Chiral two-photon Rabi model: which of two sectors lies lower

A doublet (σz = ±1, σ₊ = σ₋† = |↑⟩⟨↓|) couples to untruncated oscillators a and b. In units of a's quantum,
H = a†a + b†b + 1.5σz + 0.4(a²σ₊ + a†²σ₋) + 0.4(b†²σ₊ + b²σ₋).
E₁ is the lowest energy among the states that H connects to |0,0,↓⟩ (no quanta in a, none in b), and E₂ the same for |0,1,↓⟩. Enclose E₂ − E₁.

Bounds are rounded outwards (lower ones down, upper ones up), and pivots are rounded down. Gaps come from the printed numbers.

First sector. a²σ₊ annihilates |0,0,↓⟩, and b†²σ₊ and a†²σ₋ alternately generate |0,0,↓⟩, |0,2,↑⟩, |2,2,↓⟩, |2,4,↑⟩, |4,4,↓⟩, …. In this chain d(n) = ⟨n|H|n⟩ and β(n) = ⟨n−1|H|n⟩², counting sites from 0.
|2j,2j,↓⟩: d(2j) = 2j + 2j − 1.5 = 4j − 1.5, β(2j) = 0.16(2j)(2j−1).
|2j,2j+2,↑⟩: d(2j+1) = 2j + (2j+2) + 1.5 = 4j + 3.5, β(2j+1) = 0.16(2j+2)(2j+1).
Thus d = −1.5, 3.5, 2.5, 7.5, 6.5, 11.5, 10.5, 15.5, … and β = 0, 0.32, 0.32, 1.92, 1.92, 4.8, 4.8, 8.96, ….

Second sector. a²σ₊ annihilates |0,1,↓⟩, and b†²σ₊ and a†²σ₋ alternately generate |0,1,↓⟩, |0,3,↑⟩, |2,3,↓⟩, |2,5,↑⟩, |4,5,↓⟩, ….
|2j,2j+1,↓⟩: d(2j) = 2j + (2j+1) − 1.5 = 4j − 0.5, β(2j) = 0.16(2j)(2j−1).
|2j,2j+3,↑⟩: d(2j+1) = 2j + (2j+3) + 1.5 = 4j + 4.5, β(2j+1) = 0.16(2j+3)(2j+2).
Thus d = −0.5, 4.5, 3.5, 8.5, 7.5, 12.5, 11.5, 16.5, … and β = 0, 0.96, 0.32, 3.2, 1.92, 6.72, 4.8, 11.52, ….

In the first sector, ψ = (50, −6, 1) has Σψ² = 2537 and Σdψ² = −3750 + 126 + 2.5 = −3621.5, and the links subtract 2(300√0.32 + 6√0.32) ≥ 346.1, so ⟨H⟩ ≤ (−3621.5 − 346.1)/2537 ≤ −1.563. For any weight q > 0, a link can lower the energy by at most qψ(n)² + (β/q)ψ(n−1)², by a completed square. So H ≥ diag R, with R(n) = d(n) − q(n) − β(n+1)/q(n+1) and q(0) = 0. In the second sector, q(2j) = 1.6(2j) and q(2j+1) = 1.6(2j+3) give
R(2j) = 4j − 0.5 − 1.6(2j) − 0.1(2j+2) = 0.6j − 0.7,
R(2j+1) = 4j + 4.5 − 1.6(2j+3) − 0.1(2j+1) = 0.6j − 0.4.
Beyond site 3, R(n) ≥ R(4) = 0.5 ≥ x = −0.69, so there the pivots of H − x, eliminated inwards by p(n) = d(n) − x − β(n+1)/p(n+1), are at least q(n). From q(4) = 6.4, rounding down:
p(3): 9.19 − 1.92/6.4 → 8.89
p(2): 4.19 − 3.2/8.89 → 3.83
p(1): 5.19 − 0.32/3.83 → 5.106
p(0): 0.19 − 0.96/5.106 → 0.001
All are positive, so E₂ ≥ −0.69 > −1.563 ≥ E₁.

Conversely, for E₂, ψ = (50, −10, 1) has Σψ² = 2601 and Σdψ² = −1250 + 450 + 3.5 = −796.5, and the links subtract 2(500√0.96 + 10√0.32) ≥ 991.1, so ⟨H⟩ ≤ (−796.5 − 991.1)/2601 ≤ −0.687. For E₁, q(2j) = 1.6(2j) and q(2j+1) = 1.6(2j+2) give
R(2j) = 4j − 1.5 − 1.6(2j) − 0.1(2j+1) = 0.6j − 1.6,
R(2j+1) = 4j + 3.5 − 1.6(2j+2) − 0.1(2j+1) = 0.6j + 0.2.
Beyond site 3, R(n) ≥ R(4) = −0.4 ≥ x = −1.566, and from q(4) = 6.4:
p(3): 9.066 − 1.92/6.4 → 8.766
p(2): 4.066 − 1.92/8.766 → 3.846
p(1): 5.066 − 0.32/3.846 → 4.982
p(0): 0.066 − 0.32/4.982 → 0.001
Hence 0.873 ≤ E₂ − E₁ ≤ −0.687 + 1.566 = 0.879.

With more digits, and the two gaps' sum relative to the splitting of about 0.876:
last site kept | E₁ | E₂ | both gaps/splitting | decided | time
1 | [−1.5645, −1.5632] | [−0.6887, −0.6851] | 0.0056 | yes | 6 ms
2 | [−1.564267, −1.564186] | [−0.68811, −0.68781] | 4.3e-4 | yes | 7 ms
3 | [−1.5642439, −1.5642418] | [−0.6880703, −0.6880611] | 1.3e-5 | yes | 10 ms
So 0.876171 ≤ E₂ − E₁ ≤ 0.876183 from the last row, against 1 without the coupling. The last row's upper states have ⟨a†a⟩ ≈ 5.62e-4, ⟨b†b⟩ ≈ 0.0260 and ⟨σz⟩ ≈ −0.975, against ⟨a†a⟩ ≈ 0.00160, ⟨b†b⟩ ≈ 1.07 and ⟨σz⟩ ≈ −0.929 (uncertified).

With the couplings scaled by λ:
λ | E₂ − E₁
0.25 | [0.992, 0.993]
0.5 | [0.968, 0.969]
0.75 | [0.929, 0.930]
1 | [0.876, 0.877]
1.25 | [0.809, 0.810]
1.5 | [0.731, 0.732]
2 | [0.541, 0.542]